Consistent marginals for the spin-(3/2, ½) XXZ chain with single-ion anisotropy and off-diagonal exchange

Each cell n ∈ ℤ has spins aₙ and bₙ of lengths 3/2 and ½ (ħ = 1), and

H = Σₙ [aˣₙbˣₙ + aʸₙbʸₙ + bˣₙaˣₙ₊₁ + bʸₙaʸₙ₊₁ + 2 [aᶻₙbᶻₙ + bᶻₙaᶻₙ₊₁ + (aᶻₙ)²] + aᶻₙbˣₙ + aˣₙbᶻₙ + bᶻₙaˣₙ₊₁ + bˣₙaᶻₙ₊₁].

Bound the ground-state energy per cell, e, by requiring a cluster's density matrix to look translation invariant.

Gaps and percentages come from the printed, rounded numbers, unless stated otherwise.

On the consecutive sites a₁, b₁, a₂, b₂, a₃ (written a₁…a₃), sharing each term equally among its copies gives

K = (1/2) (aˣ₁bˣ₁ + aʸ₁bʸ₁ + aˣ₂bˣ₂ + aʸ₂bʸ₂ + bˣ₁aˣ₂ + bʸ₁aʸ₂ + bˣ₂aˣ₃ + bʸ₂aʸ₃ + aᶻ₁bˣ₁ + aˣ₁bᶻ₁ + aᶻ₂bˣ₂ + aˣ₂bᶻ₂ + bᶻ₁aˣ₂ + bˣ₁aᶻ₂ + bᶻ₂aˣ₃ + bˣ₂aᶻ₃) + aᶻ₁bᶻ₁ + aᶻ₂bᶻ₂ + bᶻ₁aᶻ₂ + bᶻ₂aᶻ₃ + (2/3) [(aᶻ₁)² + (aᶻ₂)² + (aᶻ₃)²],

whose translates add up to H. The lowest of the 256 levels of K is −1.99621. So e ≥ −1.9963 (bounds are verified and rounded outwards). Averaged over translations, the true state has the same reduced density matrix (marginal) on a₁b₁a₂ and a₂b₂a₃, and minimizing ⟨K⟩ under that condition raises the bound to −1.9183. To see what matters, each row below requires one more operator to have the same mean on all its copies in the cluster. Each was picked for its gain and simplicity, from up to 13 tried at that step.

operator | copies' means in the previous optimal density matrix | e ≥ | part of the full gain so far | lost if only this row is dropped (from unrounded values)
(aᶻₙ)² | 0.36, 0.69, 0.36 | −1.9432 | 68% | 35%
aˣₙbˣₙ + aʸₙbʸₙ | −0.63, −0.54 | −1.9389 | 74% | 3%
bˣₙaˣₙ₊₁ + bʸₙaʸₙ₊₁ | −0.53, −0.63 | −1.9342 | 80% | 3%
aᶻₙbᶻₙ | −0.206, −0.195 | −1.9333 | 81% | 5%
aᶻₙbˣₙ + aˣₙbᶻₙ | −0.461, −0.437 | −1.9289 | 86% | 6%
bᶻₙaˣₙ₊₁ + bˣₙaᶻₙ₊₁ | −0.442, −0.457 | −1.9280 | 88% | 6%
bᶻₙaᶻₙ₊₁ | −0.192, −0.210 | −1.9237 | 93% | 5%

The multipliers of these conditions add terms that cancel between translates. Rounded, they give the certificate

K′ = 0.4 (aˣ₁bˣ₁ + aʸ₁bʸ₁) + 0.6 (aˣ₂bˣ₂ + aʸ₂bʸ₂) + 0.6 (bˣ₁aˣ₂ + bʸ₁aʸ₂) + 0.4 (bˣ₂aˣ₃ + bʸ₂aʸ₃) + 0.5 aᶻ₁bᶻ₁ + 1.5 aᶻ₂bᶻ₂ + 1.5 bᶻ₁aᶻ₂ + 0.5 bᶻ₂aᶻ₃ + 0.2 (aᶻ₁)² + 1.6 (aᶻ₂)² + 0.2 (aᶻ₃)² + 0.2 (aᶻ₁bˣ₁ + aˣ₁bᶻ₁) + 0.8 (aᶻ₂bˣ₂ + aˣ₂bᶻ₂) + 0.8 (bᶻ₁aˣ₂ + bˣ₁aᶻ₂) + 0.2 (bᶻ₂aˣ₃ + bˣ₂aᶻ₃).

The lowest of the 256 levels of K′ is −1.9283. So e ≥ −1.9283. The last row's −1.9237 uses the multipliers before rounding, and the full −1.9183 uses all the conditions, in separate certificates.

Matrix-product states of bond dimension χ give e ≤ −1.892 (χ = 2), −1.898 (χ = 4) and −1.899 (χ = 8 to 32). The best product state found has −1.722, so the correlation energy is about 0.177. The table's three lower bounds impose no condition, equal means for the terms of H, and equal marginals. The gap from the third to −1.899 is given relative to the correlation energy.

best cluster tried of each length | states | no condition | terms of H | marginals | gap | time
a₁b₁a₂ | 32 | −1.991 | −1.991 | −1.991 | 52% | 0.02 s
a₁…b₂ | 64 | −2.117 | −1.990 | −1.988 | 50% | 0.06 s
a₁…a₃ | 256 | −1.9963 | −1.9237 | −1.9183 | 11% | 2 s

Hence −1.9183 ≤ e ≤ −1.899. The lower bound comes from the marginals on a₁…a₃, by a separate certificate that is not printed. On a₁…a₃, operators outside H close 22% of the gap left at −1.9237.

uncertified mean | optimum on 5 spins | trial state
aˣₙbˣₙ + aʸₙbʸₙ | −0.569 | −0.544
bˣₙaˣₙ₊₁ + bʸₙaʸₙ₊₁ | −0.569 | −0.544
aᶻₙbᶻₙ | −0.199 | −0.200
bᶻₙaᶻₙ₊₁ | −0.199 | −0.200
(aᶻₙ)² | 0.457 | 0.474
aᶻₙbˣₙ + aˣₙbᶻₙ | −0.449 | −0.480
bᶻₙaˣₙ₊₁ + bˣₙaᶻₙ₊₁ | −0.449 | −0.480

The optimum has entropy 1.00 bits on a₁…a₃ but 1.27 on a₁b₁a₂, a drop that no translation-invariant state can have.

With coefficient g on O = aᶻₙbˣₙ + aˣₙbᶻₙ + bᶻₙaˣₙ₊₁ + bˣₙaᶻₙ₊₁, equal marginals within a₁…a₃ and freshly optimized trial states with χ ≤ 16 give:

g | e ≥ | e ≤ | product state | gap | ⟨O⟩ at the optimum | in the trial state
0.25 | −1.498 | −1.415 | −0.868 | 15% | −0.209 | −0.244
0.5 | −1.579 | −1.513 | −1.134 | 17% | −0.441 | −0.539
1 | −1.9183 | −1.899 | −1.722 | 11% | −0.899 | −0.960
1.5 | −2.4441 | −2.4410 | −2.3664 | 4.2% | −1.173 | −1.186
2 | −3.06895 | −3.06869 | −3.04472 | 1.1% | −1.313 | −1.314